Classical Heisenberg spins on the rectangular lattice, with J₁, J₂, J₄ and J₆

The infinite rectangular lattice consists of the integer points (x, y), with metric R² = x² + 2y². Each site has a classical unit vector S in three dimensions, and H = Σ J Sᵢ·Sⱼ, counting each pair once, with couplings labelled by symmetry class.

class | R² | example | pairs per site
1 | 1 | (0,0) to (1,0) | 1
2 | 2 | (0,0) to (0,1) | 1
4 | 4 | (0,0) to (2,0) | 1
6 | 8 | (0,0) to (0,2) | 1

Bound the ground-state energy per site, E₀, for (J₁, J₂, J₄, J₆) = (−6, 3, 2, −1), (−6, −1, 3, 3), (5, −2, 1, 1) and (12, 5, −2, 1).

Decimal bounds are rounded outwards (lower ones down, upper ones up). Gaps come from the printed bounds.

The Luttinger–Tisza method relaxes |S| = 1 on every site to ⟨|S|²⟩ = 1 on average. The energy is then a quadratic form in Fourier modes, so E₀ ≥ min λ(k), where λ is Λ = ½ Σ J e^(ik·r), summed over the separations r. Here k·r = ux + vy.
Λ = J₁ cos u + J₂ cos v + J₄ cos 2u + J₆ cos 2v

Symmetric points of the zone give:
k₁ = (0°, 0°): J₁ + J₂ + J₄ + J₆
k₂ = (180°, 0°): J₂ + J₄ + J₆ − J₁
k₃ = (0°, 180°): J₁ − J₂ + J₄ + J₆
k₄ = (180°, 180°): J₄ + J₆ − J₁ − J₂

For (−6, 3, 2, −1), in terms of each class's mean C = ⟨Sᵢ·Sⱼ⟩, the energy per site is E = −6C₁ + 3C₂ + 2C₄ − C₆ ≥ −12. A squared sum of the spins a, b, c, … of a cluster is never negative, and averaging it over the cluster's symmetry images constrains these means. Brackets give the classes of its pairs. Elaborate squares can do better than simple ones, but are listed only where they match the best bound from λ.
On the straight row a (0,0), b (1,0), c (2,0) [ab, bc in class 1; ac in 4], L₁ = ⟨|2a − 3b + 2c|²⟩ = 17 − 24C₁ + 8C₄ ≥ 0. So E + 33/4 = (1/4)L₁ + 3(1 + C₂) + (1 − C₆) ≥ 0.
In floating point, λ = −2, 10, −8, 4 at the symmetric points. A numerical search suggests the line k = (q, 180°). Along it, with t = cos q, λ = 4t² − 6t − 6, which is least at t = 3/4, where it is −33/4. The least found is −33/4, at k = (41.4°, 180°).
Coplanar spins at azimuth k·r on the site at r, with k = (41.4°, 180°), all at polar angle 90° (as whenever none is given), have C = (0.75011107, −1, 0.12533323, 1) and E ≤ −8.2499. So −33/4 ≤ E₀ ≤ −8.2499. Relative to the size of the upper bound, the gaps were 45% (bonds) and 0.0012% (squares, at the level of rounding). The lower bound used only ⟨|S|²⟩ = 1, so it holds for every mode. The uniform mode has eigenvalue −2, so at magnetization M, E ≥ −33/4 + (25/4)M², and a field h ≥ 25/2, which adds −hM, saturates the spins.

For (−6, −1, 3, 3), E = −6C₁ − C₂ + 3C₄ + 3C₆ ≥ −13.
On the straight row a (0,0), b (0,1), c (0,2) [ab, bc in 2; ac in 6], L₂ = ⟨|a − b + c|²⟩ = 3 − 4C₂ + 2C₆ ≥ 0.
On the sites of L₁, L₃ = ⟨|a − b + c|²⟩ = 3 − 4C₁ + 2C₄ ≥ 0. So E + 31/4 = (1/4)L₂ + (3/2)L₃ + (5/2)(1 + C₆) ≥ 0.
Here λ = −1, 11, 1, 13 at the symmetric points. The least found is −7.5417, at k = (60°, 85.2°). A grid of N steps along each reciprocal period misses at most B(2π/N)²/8, where B sums bounds on Λ's second derivatives in those phases. With B = 31, the grids N = 8, 64, 8192 (refined only where needed, in interval arithmetic) have the least λ = −7.2426, −7.5355, −7.54167, and so prove E₀ ≥ −9.7, −7.573, −7.5417.
Coplanar spins with k = (60°, 85.2°) have C = (1/2, 0.08368, −1/2, −0.98600) and E ≤ −7.5416. So −7.5417 ≤ E₀ ≤ −7.5416. The gaps were 72% (bonds), 2.8% (squares) and 0.0013% (Luttinger–Tisza, all from the grid and rounding).

For (5, −2, 1, 1), E = 5C₁ − 2C₂ + C₄ + C₆ ≥ −9.
On the sites of L₁, ⟨|a + 2b + c|²⟩ = 6 + 8C₁ + 2C₄, so L₄ = 3 + 4C₁ + C₄ ≥ 0. So E + 11/2 = (1/2)L₂ + L₄ + (1 + C₁) ≥ 0.
Here λ = 5, −5, 9, −1 at the symmetric points. A numerical search suggests the line k = (180°, q). Along it, with t = cos q, λ = 2t² − 2t − 5, which is least at t = 1/2, where it is −11/2. The least found is −11/2, at k = (180°, 60°).
Coplanar spins with k = (180°, 60°) have C = (−1, 1/2, 1, −1/2) and E = −11/2. So E₀ = −11/2. The gaps were 64% (bonds) and 0 (squares).

For (12, 5, −2, 1), E = 12C₁ + 5C₂ − 2C₄ + C₆ ≥ −20.
On the sites of L₂, ⟨|a + 2b + c|²⟩ = 6 + 8C₂ + 2C₆, so L₅ = 3 + 4C₂ + C₆ ≥ 0. So E + 18 = L₅ + 12(1 + C₁) + (1 + C₂) + 2(1 − C₄) ≥ 0.
Here λ = 16, −8, 6, −18 at the symmetric points. The least found is −18, at k₄.
Collinear spins with k = (180°, 180°) have C = (−1, −1, 1, 1) and E = −18. So E₀ = −18. The gaps were 11% (bonds) and 0 (squares).